A particle in a polyiamond of 39 triangles

·· ·· ·· ▲A ·· ·· ·· ·· ··
·· ▼B ▲C ▼D ▲E ▼F ▲G ·· ··
▼H ▲I ▼J ▲K ▼L ▲M ▼N ▲O ▼P
▲Q ▼R ▲S ▼T ▲U ▼V ▲W ▼X ▲Y
▼Z ▲a ▼b ▲c ▼d ▲e ▼f ▲g ▼h
·· ·· ▲i ▼j ▲k ▼l ▲m ·· ··

These equilateral triangles of side 1 are joined along their common edges. Bound the lowest eigenvalue λ₁ of the continuum −∇² with hard walls. Is the uncorrected Crouzeix–Raviart level a lower bound?

Bounds are rounded outwards (lower ones down, upper ones up), and the tabulated levels μ are rounded down. Gaps and percentages come from the printed numbers.

The area is 39√3/4, so Faber–Krahn gives λ₁ ≥ 1.075. Along the three lattice directions, chord lengths ℓ are at most (5, 5, 5) in M, U, V and d; (5, 5, 4) in J, K, L, N, T, W, c, e and f; (5, 4, 4) in I, O, R, S, X and b. Each chord costs at least π²/ℓ², |∇ψ|² is 2/3 of the three squared derivatives' sum, and no triangle, listed or not, has a smaller Σ1/ℓ² than the first, so λ₁ ≥ (2π²/3)(1/25 + 1/25 + 1/25) ≥ 0.7895.

Crouzeix–Raviart functions are linear on each triangle and match only at edge midpoints. Their lowest level μ obeys μu = 16u − 4s, where s sums u over the other edges of an edge's two triangles. By Collatz–Wielandt, the largest s/u for any positive u on the 48 inner edges bounds μ from below:

edge | u | s | s/u ≤
AD | 22 | 37 + 42 = 79 | 3.591
BC | 24 | 37 + 50 = 87 | 3.625
CD | 37 | 22 + 24 + 50 + 42 = 138 | 3.730
CJ | 50 | 24 + 37 + 52 + 73 = 186 | 3.720
DE | 42 | 22 + 37 + 33 + 63 = 155 | 3.691
EF | 33 | 42 + 63 + 18 = 123 | 3.728
EL | 63 | 42 + 33 + 81 + 79 = 235 | 3.731
FG | 18 | 33 + 34 = 67 | 3.723
GN | 34 | 18 + 65 + 44 = 127 | 3.736
HI | 26 | 52 + 45 = 97 | 3.731
IJ | 52 | 50 + 26 + 45 + 73 = 194 | 3.731
IR | 45 | 26 + 52 + 31 + 59 = 168 | 3.734
JK | 73 | 50 + 52 + 81 + 88 = 271 | 3.713
KL | 81 | 63 + 73 + 88 + 79 = 303 | 3.741
KT | 88 | 73 + 81 + 81 + 93 = 328 | 3.728
LM | 79 | 63 + 81 + 65 + 85 = 294 | 3.722
MN | 65 | 34 + 79 + 85 + 44 = 242 | 3.724
MV | 85 | 79 + 65 + 92 + 79 = 315 | 3.706
NO | 44 | 34 + 65 + 23 + 42 = 164 | 3.728
OP | 23 | 44 + 42 = 86 | 3.740
OX | 42 | 44 + 23 + 57 + 30 = 154 | 3.667
QR | 31 | 45 + 12 + 59 = 116 | 3.742
QZ | 12 | 31 + 13 = 44 | 3.667
RS | 59 | 45 + 31 + 81 + 63 = 220 | 3.729
ST | 81 | 88 + 59 + 63 + 93 = 303 | 3.741
Sb | 63 | 59 + 81 + 36 + 58 = 234 | 3.715
TU | 93 | 88 + 81 + 92 + 87 = 348 | 3.742
UV | 92 | 85 + 93 + 87 + 79 = 344 | 3.740
Ud | 87 | 93 + 92 + 70 + 70 = 325 | 3.736
VW | 79 | 85 + 92 + 57 + 61 = 295 | 3.735
WX | 57 | 42 + 79 + 61 + 30 = 212 | 3.720
Wf | 61 | 79 + 57 + 57 + 35 = 228 | 3.738
XY | 30 | 42 + 57 + 12 = 111 | 3.700
Yh | 12 | 30 + 13 = 43 | 3.584
Za | 13 | 12 + 36 = 48 | 3.693
ab | 36 | 63 + 13 + 58 = 134 | 3.723
bc | 58 | 63 + 36 + 70 + 46 = 215 | 3.707
cd | 70 | 87 + 58 + 46 + 70 = 261 | 3.729
cj | 46 | 58 + 70 + 19 + 24 = 171 | 3.718
de | 70 | 87 + 70 + 57 + 46 = 260 | 3.715
ef | 57 | 61 + 70 + 46 + 35 = 212 | 3.720
el | 46 | 70 + 57 + 24 + 19 = 170 | 3.696
fg | 35 | 61 + 57 + 13 = 131 | 3.743
gh | 13 | 12 + 35 = 47 | 3.616
ij | 19 | 46 + 24 = 70 | 3.685
jk | 24 | 46 + 19 + 24 = 89 | 3.709
kl | 24 | 46 + 24 + 19 = 89 | 3.709
lm | 19 | 46 + 24 = 70 | 3.685

So μ ≥ 16 − 4×131/35 = 36/35, from fg. Liu's bound 1/λ₁ ≤ 1/μ + (0.1893h)² allows for what such functions miss on triangles of side h. With h = 1 it gives λ₁ ≥ 0.9920. From above, take a continuous piecewise linear ψ with these values on the lattice with h = 1/2, where dots lie on the wall:

                 ·
               ·   ·
     ·   ·   ·   2   ·   ·   ·
       ·   2   6   7   6   4   ·
 ·   ·   ·   8  12  13  11   7   ·   ·   ·
   ·   3   8  14  17  17  13   8   3   ·
     ·   8  14  18  20  18  14   7   ·
   ·   5  12  17  20  20  17  11   5   ·
 ·   3   7  12  16  18  16  12   7   3   ·
   ·   3   6  10  13  13  10   6   3   ·
     ·   ·   ·   7   9   7   ·   ·   ·
           ·   2   4   4   2   ·
         ·   ·   ·   ·   ·   ·   ·

With Σψ² = 7114 and Σψψ′ = 19573 over neighbouring pairs, λ₁ ≤ 32(21342 − 19573)/(21342 + 19573) ≤ 1.384. On finer meshes, the same two methods give:

h | edges | μ | lower | upper | gap/upper | time
1/2 | 213 | 1.210 | 1.197 | 1.374 | 13% | 10 ms
1/4 | 894 | 1.25282 | 1.2493 | 1.3144 | 5.0% | 20 ms
1/8 | 3660 | 1.26969 | 1.2687 | 1.2938 | 1.9% | 60 ms
1/16 | 14808 | 1.27646 | 1.27623 | 1.28617 | 0.77% | 0.8 s (also bounding λ₂ to λ₅)

Given λ₂ ≥ 3.12 from the last mesh, Lehmann–Goerisch with 3557 quartic functions narrows this to 1.281153 ≤ λ₁ ≤ 1.281192.

At h = 1, μ ≈ 1.102. With λ₁ ≈ 1.28117, and from h = 1 to 1/16, μ/λ₁ − 1 is −14%, −5.6%, −2.2%, −0.90% and −0.37%. So μ isn't seen to exceed λ₁ on these meshes, though only Liu's term guarantees a bound. That term accounts for 15% of the slack at h = 1/2 and 4.7% at 1/16.